CH₃ torsion in fluoroacetone: the A–E splitting

The CH₃ group of fluoroacetone (SMILES CC(=O)CF), with the dihedral O–C–C–F near 180°, turns about its C–C bond. In cm⁻¹, on 2π-periodic functions,

H = −5.35 d²/dφ² + V, V = 513(1 − cos 3φ)/2 + (1 − cos 6φ)/2.

V was fitted to MP2/def2-TZVP energies along a relaxed scan, and F = 5.35 comes from the reduced moment of inertia; the rounded numbers define H.

H mixes the waves exp(imφ) only within a class of m modulo 3. Let E_A and E_E be the lowest levels for m ≡ 0 and m ≡ 1, and bound δ = E_E − E_A. All claims are about this model, not about experiment.

Bounds, including derived ones, are rounded outwards (lower ones down, upper ones up). Widths, ratios and the difference of two Ritz values come from the printed numbers.

With c = cos 3φ, V = 257.5 − 256.5c − c² ≥ 0. The positive function exp(bc) has local energy Hψ/ψ = V + 48.15(bc − b²(1 − c²)). At b = 1.5 that is 149.1625 − 184.275c + 107.3375c², least at c = 0.858, so by Barta's inequality both levels are at least 70.07.

In plane waves the diagonal is 5.35m² + 257, and m is coupled to m ± 3 by −128.25 and to m ± 6 by −0.25. For E_E keep the 5 waves m = −5, −2, 1, 4, 7, whose diagonal entries are 390.75, 278.4, 262.35, 342.6, 519.15. The lowest eigenvector of this block is about (0.239, 0.582, 0.669, 0.379, 0.110), and gives E_E ≤ 78.10.

Since V ≥ 0 and E_E ≤ 78.1, on the omitted waves H − E_E is at least the diagonal matrix 5.35m² − 78.1, which is 264.3 at m = −8, 456.9 at m = 10, 569.25 at m = −11 and 826.05 at m = 13, and larger beyond. Eliminating them (a Schur complement) therefore takes at most Σₘ H_am H_mb/(5.35m² − 78.1) from the block, as a matrix in a and b. The corners lose 128.25²/264.3 + 0.25²/569.25 = 62.233 at m = −5 and 128.25²/456.9 + 0.25²/826.05 = 35.999 at m = 7; the off-diagonal entries beside them lose 0.121 and 0.0702, and the diagonal loses 0.000236 at m = −2 and 0.000137 at m = 4. With 73.15 subtracted from its diagonal, the lowered block has the positive pivots 255.4, 140.7, 72.08, 40.46, 0.18. So E_E ≥ 73.15.

Keeping more waves of least |m| in each class gives:

waves | E_A | E_E | δ | width/final δ | time
1 | ≤ 257.0 | ≤ 262.4 | no bound | – | 5 ms
3 | [1, 99] | [−262, 102] | [−361, 101] | 170000 | 10 ms
5 | [74.40, 77.36] | [73.15, 78.10] | [−4.3, 3.7] | 3000 | 90 ms
7 | [75.662, 75.734] | [75.64, 75.79] | [−0.10, 0.13] | 86 | 40 ms
9 | [75.68157, 75.68243] | [75.6839, 75.6861] | [0.0014, 0.0046] | 1.2 | 60 ms
11 | [75.6817315, 75.6817368] | [75.684405, 75.684422] | [0.002668, 0.002691] | 0.0086 | 90 ms
13 | [75.681732198, 75.681732217] | [75.684408228, 75.684408294] | [0.002676011, 0.002676096] | 3.2×10⁻⁵ | 100 ms

With 1 wave the omitted floor, 48.15 at |m| = 3, is not above the rounded upper bound 257, so E_A has no Schur bound. Barta's bound misses E_A by 5.6, or 2100 times δ, and the Schur bound overtakes it with 5 waves. The two levels' brackets separate with 9 waves. The difference of two Ritz values is no bound: with 7 waves it is 0.056. For fluoroacetone the splitting is 80.224 to 80.228 MHz, 0.000500 of the free rotor's value 5.35 cm⁻¹.

Changing one thing at a time:

change | waves | E_A | δ | lower end/0.002676011
CD₃ (F = 2.74) | 17 | [54.835, 54.836] | [1.284×10⁻⁵, 1.285×10⁻⁵] | 0.00480
CT₃ (F = 1.87) | 21 | [45.539, 45.540] | [2.520×10⁻⁷, 2.521×10⁻⁷] | 9.42×10⁻⁵
cos 6φ term dropped | 13 | [75.440, 75.441] | [0.00270028, 0.00270036] | 1.01
coefficient 513 lowered to 440 | 13 | [69.875, 69.876] | [0.006216, 0.006217] | 2.32
coefficient 513 raised to 590 | 15 | [81.371, 81.372] | [0.001160, 0.001161] | 0.433

Without the term in cos 6φ H is Mathieu's operator with q = 513/48.15 ≈ 10.6542. The deep-well formula 288.9·√(2/π)·q^(3/4)·exp(−4√q) gives 0.002904, which is 1.08 times the certified 0.00270028.

Gaps and ratios use the printed bounds unless stated. Intermediate decimals and uncertified values are each rounded from full precision. The final splitting is the row with 13 waves.